Casimir inequalities for the spin-1 Heisenberg chain

Each site n ∈ ℤ has a spin Sₙ of length 1 (ħ = 1), and

H = Σₙ Sₙ·Sₙ₊₁.

Bound the ground-state energy per site, e, in exact rationals by adding angular momenta.

Bounds and percentage ranges are rounded outwards (lower ends down, upper ends up). The gap and percentages come from the printed bounds.

Averaged over n, let x = ⟨Sₙ·Sₙ₊₁⟩, so that e = x. A block here is two groups of spins, with one coupling inside each and one between them. The pairs in a group of total length A add up to [A(A + 1) − Σs(s + 1)]/2, and groups of lengths A ≥ B have a scalar product in [−B(A + 1), AB]. A block's lowest level is a linear inequality on the means, and a linear program combines these.

Single bonds give x ≥ −2, so e ≥ −2.

Blocks of three spins:
- S₂·(S₁ + S₃) ≥ −1×(2 + 1), so x ≥ −3/2 (the last optimum had −2).
Then e = x ≥ −3/2 = −1.5. An optimal point is x = −3/2. Such blocks of four, five or six gain nothing in x alone.

All two-group blocks of up to six among seven consecutive spins, with 6 unknowns, stay at −3/2.

From above, take products of blocks in which two groups at full length are coupled to their least total spin. The projection theorem gives the moments, and a bond between blocks has their product. Periods of 1, 2, 3, 4 and 6 sites were searched.
- Single spins, repeated every two sites: point S₁ up and S₂ down. Then x = −1, so e ≤ −1.
- Pairs: nothing lower was found.
- Up to five spins, repeated every six sites: couple S₁ + S₃ (spin 2) with S₂ to total spin 1, pointing up, so that, for example, ⟨S₁·S₂⟩ = −3/2, ⟨Sᶻ₁⟩ = 3/4 and ⟨Sᶻ₂⟩ = −1/2; likewise S₄ + S₆ with S₅, pointing down. Then x = (−4×3/2 − 2×9/16)/6 = −19/16, so e ≤ −19/16 = −1.1875.

Numerically, weighted clusters of 8 spins certify e ≥ −1.418 (0.5 s), and a matrix-product state of bond dimension 32 certifies e ≤ −1.401 (0.5 s). The gap between the rational bounds −3/2 and −19/16 is 0.313, about 22% of |e| ≈ 1.401. By the numerical bounds, the rational lower bound's own error is 26 to 32% of that gap.

The matrix-product state has x = −1.401 (uncertified).